A moment bootstrap for the Hubbard model on the square lattice at n = 2/5

Spin-½ electrons move on an infinite two-dimensional lattice. The bond vectors, in the lattice basis, are (1,0), (0,1). Each site has four bonds.

  H = −Σ_bonds t T_ij + Σ_sites U d_i,

with T_ij = Σ_σ (c†_iσ c_jσ + h.c.), n_i = n_i↑ + n_i↓ and d_i = n_i↑ n_i↓. Here t = 1 and U = 8. There are n = 2/5 electrons per site, and e is the ground-state energy per site. Which families of operators raise the lower bound on e most?

Bounds on e are rounded outwards (lower ones down, upper ones up), and a tiny safety margin can shift even round values. Gaps and percentages come from the rounded bounds.

For any operators O_a, the matrix ⟨O_a† O_b⟩ is positive semidefinite. The expectation values (moments) of a ground state averaged over the symmetries of H obey this. So the least energy of all symmetric moments that do, and that have the given density, is a lower bound, which a sum of squares certifies. Sites are named by position, so 10 is the site at (1,0). The equation of motion
  [c↑(11), H] = −[c↑(01) + c↑(10) + c↑(12) + c↑(21)] + 8 n↓(11) c↑(11)
suggests which O to try.

Positive density matrices on single bonds, kept throughout, give e ≥ −1.6001. At that optimum the amplitudes g = ⟨c†_i↑ c_j↑⟩ around a site have Σg² = 4 × 0.200² ≈ 0.160, about at Pauli's limit ⟨n↑⟩(1 − ⟨n↑⟩) = 0.200 × 0.800 ≈ 0.160. Operators are taken from windows: those of radius 0 to 3, counted in bonds, around the sites 00 01 hold 2, 8, 18 and 32 sites. Taking as O every c_i and c†_i in the largest window gives −1.1918. That optimum has Σg² = 4 × 0.149² ≈ 0.089. The site is empty, spin up, spin down or doubly occupied with probabilities 0.600, 0.200, 0.200 and 0, for which Cauchy–Schwarz allows 0.200(√0.600 + √0)² ≈ 0.120. Adding b_iσ = (2n_i,−σ − 1)c_iσ gives −1.1081. With windows of radius 0, 1, 2 and 3 this bound is −1.6001, −1.1907, −1.1430 and −1.1081.

Upper bounds come from trial states. Uncorrelated sites, filled at random so as to minimize just the on-site terms, have energy 0. A Hartree–Fock state in a doubled cell (local spins up to 0.12, hardly any net spin) gives e ≤ −0.8473. Separate strips holding 7/8 of the bonds, in matrix-product states of bond dimension 120, give e ≤ −0.9135. A gap is the distance from a lower bound to −0.9135, relative to the energy 0.9135 gained over the uncorrelated sites.

Each round now tries every remaining family and keeps the best. One-site operators fill the window of radius 2, and the others that of radius 1, which has 9 bonds. Here a pair i, j is a bond; a triple i, j, k is any three connected sites; l is two bonds from i; ñ_i = n_i − 1; S is the spin. Adjoints and all spin components are included. The 4-site ρ is the density matrix of the sites 00 01 10 11. A ground state also has ⟨[H, O]⟩ = 0, which is tried for number-conserving O of low degree whose equation needs no new moments. Each entry is the rise of the rounded lower bound, in percent of the distance 0.1946 from −1.1081 to the upper bound, and 0 stands for anything under 0.05.
family | new moments at first | round 1 | round 2 | round 3 | round 4
{n_i, n_i², S_i, c†_i c_j} | 92 | 0.1 | 0 | 0.1 | 0
{c_i c_i, c_i c_j} | 33 | 0 | 0 | 0 | 0
ñ_i c_j | 78 | 10.2 | 0.3 | 1.4 | kept
S_i c_j | 91 | 20.2 | kept | kept | kept
c†_i c_j c_j | 78 | 0.5 | 0.3 | 1.2 | 0.8
S_i S_j | 18 | 0 | 0 | 0 | 0
S_i b_j | 91 | 15.4 | 0.9 | 0.9 | 0.6
c†_i c_j c_k | 788 | 8.1 | 2.1 | kept | kept
ñ_i c_l | 134 | 0.8 | 0 | 0.5 | 0.3
4-site ρ | 162 | 0.2 | 0.1 | 0.4 | 0.1
⟨[H, O]⟩ = 0 | 0 | no equations | no equations | 0.1 | 0.1
Once c†_i c_j c_k is in, the gain from ñ_i c_j grows from 0.3% to 1.4%. Once c†_i c_j c_k is in, the gain from c†_i c_j c_j grows from 0.3% to 1.2%. Most of what S_i b_j offered in round 1 is also supplied by S_i c_j. Most of what ñ_i c_j offered in round 1 is also supplied by S_i c_j.

In the ladder each row adds to those above it. The last columns are some uncertified means at one optimum. Sums and limits use their unrounded values.
added | moments | largest matrix | seconds for this solve alone | lower bound | gap | d_i | T_ij | S_i·S_j | Σg² | its Cauchy–Schwarz limit
bonds only | 10 | 4 | <0.1 | −1.6001 | 75% | 0.000 | 0.800 | 0.000 | 0.160 | 0.120
c_i | 28 | 32 | <0.1 | −1.1918 | 30% | 0.000 | 0.596 | −0.018 | 0.089 | 0.120
b_i | 64 | 64 | 0.1 | −1.1081 | 21% | 0.001 | 0.558 | −0.095 | 0.078 | 0.129
S_i c_j | 155 | 82 | 0.2 | −1.0687 | 17% | 0.005 | 0.555 | −0.022 | 0.077 | 0.141
c†_i c_j c_k | 1055 | 178 | 10 | −1.0647 | 17% | 0.006 | 0.555 | −0.026 | 0.077 | 0.142
ñ_i c_j | 1194 | 196 | 14 | −1.0620 | 16% | 0.006 | 0.555 | −0.025 | 0.077 | 0.142
c†_i c_j c_j | 1353 | 214 | 16 | −1.0604 | 16% | 0.006 | 0.555 | −0.026 | 0.077 | 0.142
all the others at once | 2200 | 256 | 34 | −1.0588 | 16% | 0.007 | 0.557 | −0.026 | 0.078 | 0.143

From the bound −1.0604 after round 4, leaving out c_i costs 0.0633; b_i costs 0.0173; S_i c_j costs 0.0074; c†_i c_j c_k costs 0.0071; ñ_i c_j costs 0.0019; c†_i c_j c_j costs 0.0016.

The gap 0.1453 of the best bound splits among the terms of H by the difference of their uncertified means:
term | coefficient per site | mean in the bound | in the best trial state | part of the gap
d_i | 8 | 0.0069 | 0.0079 | 0.008
T_ij | −2 | 0.5568 | 0.4884 | 0.137

Result: −1.0588 ≤ e ≤ −0.9135, a gap of 16%. The best mean-field energy found, −0.8473, is too high by 0.0662 to 0.2115.